The ground-state spin of spins 1 on an elongated hexagonal bipyramid

All 14 sites have spin s = 1. H = Σ J Sᵢ·Sⱼ over 30 bonds:
J = 2 on 1–2, 1–6, 2–3, 3–4, 4–5, 5–6, 7–8, 7–12, 8–9, 9–10, 10–11, 11–12
J = 1 on 1–7, 1–13, 2–8, 2–13, 3–9, 3–13, 4–10, 4–13, 5–11, 5–13, 6–12, 6–13, 7–14, 8–14, 9–14, 10–14, 11–14, 12–14
Without diagonalizing, which total spin from 0 to 14 has the least energy E(S)? M is the total Sᶻ.

Bounds, including those in the coupled state's steps, are rounded outwards (lower ones down, upper ones up). Differences and the percentage come from the printed bounds.

Lieb–Mattis fails on the loop 1–2–13–1, with its 3 antiferromagnetic bonds. A best collinear state turns 2, 4, 6, 7, 9, 11 down and frustrates 1–13, 3–13, 5–13, 8–14, 10–14, 12–14, for an energy −42 + 2×6 = −30 and |M| = 2. Others tie with it at |M| = 0.

S(A) sums the spins on the sites A, and a ⊗ b → c gives the sizes of two spins and of their sum. In a coupled state Sᵢ acts as gᵢS(A) (projection theorem), with g = 1 at first. Joining A to B adds the energy K times the product S(A)·S(B), where K = Σ J gᵢgⱼ over the bonds between them:
  Align S(1,3,8) to 3: g = 1/3.
  Align S(4,9,11) to 3: g = 1/3.
  Align S(6,13) to 2: g = 1/2, inner bonds 1×1 = 1.
  Align S(12,14) to 2: g = 1/2, inner bonds 1×1 = 1.
  S(4,9,11) with S₁₀, 3 ⊗ 1 → 2: product (6 − 12 − 2)/2 = −4, K = 1×(1/3) + 2×2×(1/3) = 5/3, energy −20/3; g scales by (12 − 4)/6 = 4/3 and −1/3.
  S(4,9,10,11) with S(6,13), 2 ⊗ 2 → 4: product (20 − 6 − 6)/2 = 4, K = 1×(4/9)×(1/2) = 2/9, energy 8/9; g scales by 1/2 and 1/2.
  S(1,3,8) with S₂, 3 ⊗ 1 → 2: product (6 − 12 − 2)/2 = −4, K = 2×2×(1/3) + 1×(1/3) = 5/3, energy −20/3; g scales by (12 − 4)/6 = 4/3 and −1/3.
  S(4,6,9,10,11,13) with S₅, 4 ⊗ 1 → 3: product (12 − 20 − 2)/2 = −5, K = 2×(2/9) + 2×(1/4) + 1×(2/9) + 1×(1/4) = 17/12, energy −85/12; g scales by (20 − 5)/12 = 5/4 and −1/4.
  S(1,2,3,8) with S(12,14), 2 ⊗ 2 → 4: product (20 − 6 − 6)/2 = 4, K = 1×(4/9)×(1/2) = 2/9, energy 8/9; g scales by 1/2 and 1/2.
  S(1,2,3,8,12,14) with S(4,5,6,9,10,11,13), 4 ⊗ 3 → 1: product (2 − 20 − 12)/2 = −15, K = 4345/5184, energy < −12.572; g scales by (20 − 15)/2 = 5/2 and −3/2.
  S(1…6,8…14) with S₇, 1 ⊗ 1 → 0: product (0 − 2 − 2)/2 = −2, K = 1×(5/9) + 2×(5/9) + 2×(5/8) + 1×(5/8) = 85/24, energy −85/12.
So min E ≤ 2×1 − 2×20/3 + 2×8/9 − 2×85/12 − 12.572 < −36.294, with S = 0. A matrix-product state certifies E(0) ≤ −39.696. Any sector with a lower bound above that is out.

Split H − 6M into solvable pieces and their symmetry images, whose minima add up to a lower bound. M′ is a piece's own M:
  S₁·S₂ − M′ is least at 1 ⊗ 1 → 0: −2 − 1×0 = −2 [12 images]
  0.25 S(1,2,13)² − M′ is least at spin 1: 0.25×2 − 1×1 = −0.5 [12 images]
  0.5 S(1,8)·S(2,7) − M′ is least at 2 ⊗ 2 → 1: 0.5×(−5) − 1×1 = −3.5 [6 images]
Bonds in several pieces get their full J: 1 + 2×0.5 = 2 on 1–2; 2×0.5 = 1 on 1–7, 1–13 (and bonds equivalent by symmetry). The pieces' fields total 6×1 = 6 on every site. Subtract the squares' s(s+1) terms, 18. The sum is −12×2 − 12×0.5 − 6×3.5 − 18 = −69, so at M = S, E(S) ≥ −69 + 6S. That reaches −39.696 at S ≈ 4.88, and excludes S ≥ 5.

A moment bound minimizes ⟨H⟩ requiring only ⟨O†O⟩ ≥ 0 for spin polynomials O of a given degree (at degree 3, scalars and vectors on connected sites), and that S² acts as S(S+1) in the moments used. Optimality adds two facts about a sector's lowest state: ⟨[H, Sᵢ·Sⱼ×Sₖ]⟩ = 0, and ⟨[O, [H, O]]⟩ ≥ 0 for O = Σ c Sᵢ·Sⱼ. Certified bounds on E(S) (costs are for S = 0), with a dash where one wasn't run:
S | multiplets | degree 1 (10 moments, <0.1 s) ≥ | degree 2 (248, 0.2 s) ≥ | + optimality (248, 0.4 s) ≥ | + degree 3 (1841, 6 s) ≥ | trial ≤
0 | 30,537 | −61.501 | −40.383 | −40.281 | −39.836 | −39.696
1 | 83,097 | −61.201 | −40.088 | −40.009 | −39.647 | −39.400
2 | 113,841 | −60.477 | −39.256 | – | – | –
3 | 118,482 | −58.933 | −37.317 | – | – | –
4 | 102,102 | −56.550 | −34.495 | – | – | –
The spins not listed are already excluded.

Degree 1 removes none; degree 2 removes S = 2, 3 and 4; optimality removes none; degree 3 removes S = 1. E(0) is enclosed to 0.14 (0.35% of 39.696). So the ground state has S = 0. The lowest level of another spin lies between −39.647 + 39.696 = 0.049 and −39.4 + 39.836 = 0.436 higher. In H − hM, no higher spin crosses before h = 0.049.

Uncertified, symmetrized ⟨Sᵢ·Sⱼ⟩ at S = 0 in the last relaxation (trial state in brackets), for one bond of each symmetry class: −1.28 (−1.27) on 1–2, −1.03 (−1.03) on 1–7, −0.25 (−0.25) on 1–13.